A pseudospin-7/2 Bose gas with collision energies 0, 3, 4, 5: bounds for all particle numbers

N bosons share the 8 states of a pseudospin f = 7/2, such as the lowest Landau level of a sphere with 7 vortices. With n_F the number of pairs of total spin F = 1, 3, 5, 7,
H = 3 n₃ + 4 n₅ + 5 n₇.
Bound the ground-state energy E_N for every N, and the energy per pair e = lim 2E_N/N².

Bounds are rounded outwards (lower ones down, upper ones up). Pair fractions are rounded to sum to 1.

The energy per pair is linear in the fractions x_F of pairs with each F, and any condensate bounds it from above. In one Zeeman state the x_F are squared Clebsch–Gordan coefficients, and the energies are about 5 for |7/2⟩, 4.538 for |5/2⟩, 4.138 for |3/2⟩ and 3.464 for |1/2⟩. The lowest has x = (4/21, 2/11, 20/91, 175/429). Among all superpositions of two Zeeman states, the following have the two lowest interior minima. The state √p |7/2⟩ + √(1 − p) |−7/2⟩ has 5 p² + 5 (1 − p)² + (1112/429) p(1 − p), which is 2701/858 ≤ 3.149 at p = 1/2. The state √p |3/2⟩ + √(1 − p) |−1/2⟩ has at most (1775/429) p² + 3.4643 (1 − p)² + 5.8189 p(1 − p), which is at most 3.292 at p = 0.311. A search over all 8 amplitudes finds nothing below the best of these, so e ≤ 3.149, with x ≈ (0.292, 0.186, 0.022, 0.500).

For k = 1, …, 7, the rank-k multipole's square, N + 2 Σ R_k(F) n_F with the 6j symbol R_k(F) = 8{7/2 7/2 F; 7/2 7/2 k}, isn't negative. So G_k = Σ R_k(F) x_F ≥ −1/(N − 1), which tends to 0. Minimizing over the x_F under such conditions bounds e from below. Start from e ≥ 0 at x₁ = 1, and each time impose the violated one that gains most. Bounds come from the unrounded minima.
1. G₁ = (−59 x₁ − 39 x₃ − 3 x₅ + 49 x₇)/63 is −59/63 there. Imposing G₁ ≥ 0 gives e ≥ 2.731, at x₁ = 49/108 and x₇ = 59/108. In its place, G₃ (which was −0.62) would give 1.817, G₆ (which was −0.33) would give 1.178 and G₅ (which was −0.048) would give 0.464.
2. G₆ = (−143 x₁ + 221 x₃ + 53 x₅ + x₇)/429 is −0.150 there. Imposing G₆ ≥ 0 gives e ≥ 3.127, at x₁ ≈ 0.298, x₃ ≈ 0.191 and x₇ ≈ 0.511. In its place, G₃ (which was −0.16) would give 3.125 and G₅ (which was −0.013) would give 2.778.
3. G₅ = (−143 x₁ − 39 x₃ + 1089 x₅ + 49 x₇)/3003 is −0.0083 there. Imposing G₅ ≥ 0 gives e ≥ 3.141, at x₁ ≈ 0.29405, x₃ ≈ 0.18257, x₅ ≈ 0.02262 and x₇ ≈ 0.50076.
4. G₃ = (−143 x₁ + 93 x₃ − 3 x₅ + 49 x₇)/231 is −0.00260 there. Imposing G₃ ≥ 0 gives e ≥ 3.148, at x₁ ≈ 0.292, x₃ ≈ 0.186, x₅ ≈ 0.022 and x₇ ≈ 0.500.
All 7 now hold. As Σ x_F = 1,
3 x₃ + 4 x₅ + 5 x₇ = 2701/858 + (6777/4004) G₁ + (223/84) G₅ + (181/78) G₃,
so for every N, (2701/858) N(N − 1) − (1907/286) N ≤ 2E_N ≤ (2701/858) N(N − 1).

The two sides meet: e = 2701/858, against a mean of 35/9 over all pair states. So the condensate √(1/2) |7/2⟩ + √(1/2) |−7/2⟩ is a global minimum, and any other also has G₁ = G₃ = G₅ = 0. Unrounded, the best condensate has G₁ = 0, G₂ ≈ 0.47, G₃ = 0, G₄ ≈ 0.071, G₅ = 0, G₆ ≈ 0.0023, G₇ ≈ 0.27.

At finite N, the bounds on E_N are:
N | ≥ (same certificate) | ≥ (linear program at this N) | ≤ (diagonalization) | ≤ (condensate)
6 | 27.2 | 34.4 | 37.2 | 47.3
8 | 61.4 | 70.9 | 74.3 | 88.2
9 | 83.3 | 93.8 | 99.5 | 113.4
12 | 167.7 | 181.4 | 187.1 | 207.8
16 | 324.4 | 341.9 | 350.3 | 377.8